Handy–Bessis bounds for the potential 2/r + 2r² (three dimensions, ℓ = 2)

A particle in three dimensions has H = ½p² + V(r), with V = 2/r + 2r² and ħ = m = 1. Its angular momentum is ℓ = 2. Bound the lowest level of this sector, E₀.

Bounds, including derived ones, are rounded outwards (lower ones down, upper ones up). Widths come from the printed numbers.

The reduced radial function u obeys −0.5u″ + Uu = Eu, with U = 3r⁻² + 2r⁻¹ + 2r², and vanishes at the origin like r³. The lowest state has no node, so μₜ = ∫rᵗ Gu dr, with G = r³, are the moments of a positive measure. For a test function Gh, (H − E)Gh = GR with
  R = −0.5h″ − 3r⁻¹h′ + (2r² + 2r⁻¹ − E)h.
At E = E₀, ∫GRu dr = 0. Taking h = rᵗ gives
  2μₜ₊₂ − Eμₜ + 2μₜ₋₁ − 0.5t(t + 5)μₜ₋₂ = 0
With μ₀ = 1, in terms of E, μ₁ and μ₋₁,
  μ₂ = 0.5E − μ₋₁
  μ₃ = −1 + 0.5Eμ₁ + 1.5μ₋₁
  μ₄ = 3.5 + 0.25E² − μ₁ − 0.5Eμ₋₁
  μ₅ = −E + 6μ₁ + 0.25E²μ₁ + μ₋₁ + 0.75Eμ₋₁

Their Hankel matrix must be positive, also when weighted by r⁻¹. For instance,
  μ₂ − μ₁² = 0.5E − μ₋₁ − μ₁² ≥ 0
  μ₁μ₃ − μ₂² = −0.25E² − μ₁ + Eμ₋₁ + 0.5Eμ₁² + 1.5μ₁μ₋₁ − μ₋₁² ≥ 0
Where that fails, some h has R > 0, which the integral above forbids at E₀. At E = 7.4,
  h = r² − 4.5r + 5.37
  h′ = 2r − 4.5
  h″ = 2
  R = 2r⁴ − 9r³ + 3.34r² + 35.3r − 55.738 + 24.24r⁻¹
R is positive for r > 0, with minimum 0.11 at r ≈ 1.06. As h > 0 too, the local energy E + R/h exceeds E, and E₀ > 7.4 (Barta).
At E = 8.8,
  h = r⁶ − 14r⁵ + 78.7r⁴ − 222r³ + 314r² − 176.8r − 2.9
  h′ = 6r⁵ − 70r⁴ + 314.8r³ − 666r² + 628r − 176.8
  h″ = 30r⁴ − 280r³ + 944.4r² − 1332r + 628
  R = 2r⁸ − 28r⁷ + 148.6r⁶ − 318.8r⁵ − 125.56r⁴ + 2107.4r³ − 4629.6r² + 4847.84r − 2526.08 + 524.6r⁻¹
R is positive for r > 0, with minimum 0.11 at r ≈ 1.62. Here h changes sign at r ≈ 2.48. Kept only where h < 0, so that hR < 0, the test function is a trial state of energy below E, so E₀ < 8.8.
The table has the best bounds found as more moments are used, each with an exactly checked h. Diagonalization guides the search for E. The interval's width is relative to the first excitation energy in this sector, E₁ − E₀ ≈ 3.90.

moments up to | matrix size | E₀ | width | seconds
r² | 2 | ≥ 3.7 | — | 0.02
r⁴ | 3 | ≥ 7.4 | — | 0.02
r⁶ | 4 | [8.25, 11.8] | 0.91 | 0.03
r⁸ | 5 | [8.35, 8.74] | 0.10 | 0.04
r¹⁰ | 6 | [8.599, 8.73] | 0.034 | 0.06
r¹² | 7 | [8.637, 8.661] | 0.0062 | 0.04
r¹⁴ | 8 | [8.6409, 8.6457] | 0.0012 | 0.05
r¹⁶ | 9 | [8.64454, 8.6457] | 3.0×10⁻⁴ | 0.07
r²⁰ | 11 | [8.644879, 8.6449087] | 7.6×10⁻⁶ | 0.1
r²⁴ | 13 | [8.64490343, 8.64490438] | 2.4×10⁻⁷ | 0.1

With moments up to r⁸: without the matrix weighted by r⁻¹, only E₀ ≥ 3.4 is found. Any positive factor may multiply both the measure and the test function, which changes the recursion. With moments up to r⁸, and factors scaled to the diagonalized state's size:

factor | E₀ | width
exp(−r) | [8.57, 8.84] | 0.069
exp(−3r) | [8.58, 8.676] | 0.025
exp(−7r) | [8.600, 9.3] | 0.18
exp(−0.4r²) | [8.632, 8.679] | 0.012
exp(−r²) | [8.64490365, 8.64490399] | 8.7×10⁻⁸
exp(−2r²) | ≤ 8.83 | —

With the factor exp(−r²),
  R = −0.5h″ + (2r − 3r⁻¹)h′ + (7 + 2r⁻¹ − E)h
  [(2t + 7) − E]μₜ + 2μₜ₋₁ − 0.5t(t + 5)μₜ₋₂ = 0
At E = 8.643,
  h = r⁴ + 200r³ − 1600r² + 30000r + 45700
  h′ = 4r³ + 600r² − 3200r + 30000
  h″ = 12r² + 1200r − 3200
  R = 6.357r⁴ + 873.4r³ − 3389.2r² + 5110r − 3885.1 + 1400r⁻¹
R is positive for r > 0, with minimum 43 at r ≈ 1.33. Also h > 0, so E₀ > 8.643.
At E = 8.6466,
  h = r⁴ − 10r³ + 70r² − 1200r − 1790
  h′ = 4r³ − 30r² + 140r − 1200
  h″ = 12r² − 60r + 140
  R = 6.3534r⁴ − 41.534r³ + 126.738r² − 164.08r + 57.414 + 20r⁻¹
R is positive for r > 0, with minimum 0.57 at r ≈ 1.32. Here h changes sign at r ≈ 12.8, so E₀ < 8.6466.

moments up to | E₀ with this factor | width | seconds
r² | [8.632, 8.6494] | 0.0045 | 0.02
r⁴ | [8.64472, 8.64500] | 7.2×10⁻⁵ | 0.02
r⁶ | [8.644898, 8.6449069] | 2.3×10⁻⁶ | 0.03
r⁸ | [8.64490365, 8.64490399] | 8.7×10⁻⁸ | 0.03

Perturbation theory about the Coulomb potential −9/r, whose lowest state is r³ exp(−3r), multiplies that state by 1 + h₁ + h₂ + …, with
  h₁ = (33r − 4r² − 2r³)/9
  h₂ = (44065r² − 12370r³ − 4635r⁴ + 828r⁵ + 180r⁶)/7290
Its partial sums, of the terms as rounded, compare with the best bounds on E₀ as follows.

order | energy term | sum | (sum − nearer bound)/(E₁ − E₀)
0 and 1 | 173/18 ≈ 9.611 | 9.611 | 0.25
2 | −2885/1458 ≈ −1.979 | 7.632 | −0.26
3 | ≈ 2.031 | 9.663 | 0.26
4 | ≈ −2.525 | 7.138 | −0.39
5 | ≈ 9.486 | 16.624 | 2.0
6 | ≈ −82.637 | −66.013 | −19

Let E* be the lowest level for ℓ = 3. With test functions r⁴ exp(−r²) h,
  R = −0.5h″ + (2r − 4r⁻¹)h′ + (9 + 2r⁻¹ − E)h
  [(2t + 9) − E]μₜ + 2μₜ₋₁ − 0.5t(t + 7)μₜ₋₂ = 0
  μ₋₁ = −4.5 + 0.5E
At E = 10.425,
  h = r⁴ + 300r³ − 3000r² + 43000r + 88500
  h′ = 4r³ + 900r² − 6000r + 43000
  h″ = 12r² + 1800r − 6000
  R = 6.575r⁴ + 1374.5r³ − 7147r² + 14225r − 13112.5 + 5000r⁻¹
R is positive for r > 0, with minimum 150 at r ≈ 1.56. Also h > 0, so E* > 10.425.
At E = 10.4285,
  h = r⁴ − 10r³ + 60r² − 700r − 1395
  h′ = 4r³ − 30r² + 120r − 700
  h″ = 12r² − 60r + 120
  R = 6.5715r⁴ − 43.715r³ + 112.29r² − 130.05r + 52.7575 + 10r⁻¹
R is positive for r > 0, with minimum 2.1 at r ≈ 1.84. Here h changes sign at r ≈ 11.2, so E* < 10.4285.
Moments up to r⁸ put E* in [10.42678724, 10.42678749], and E* − E₀ in [1.78188325, 1.78188384].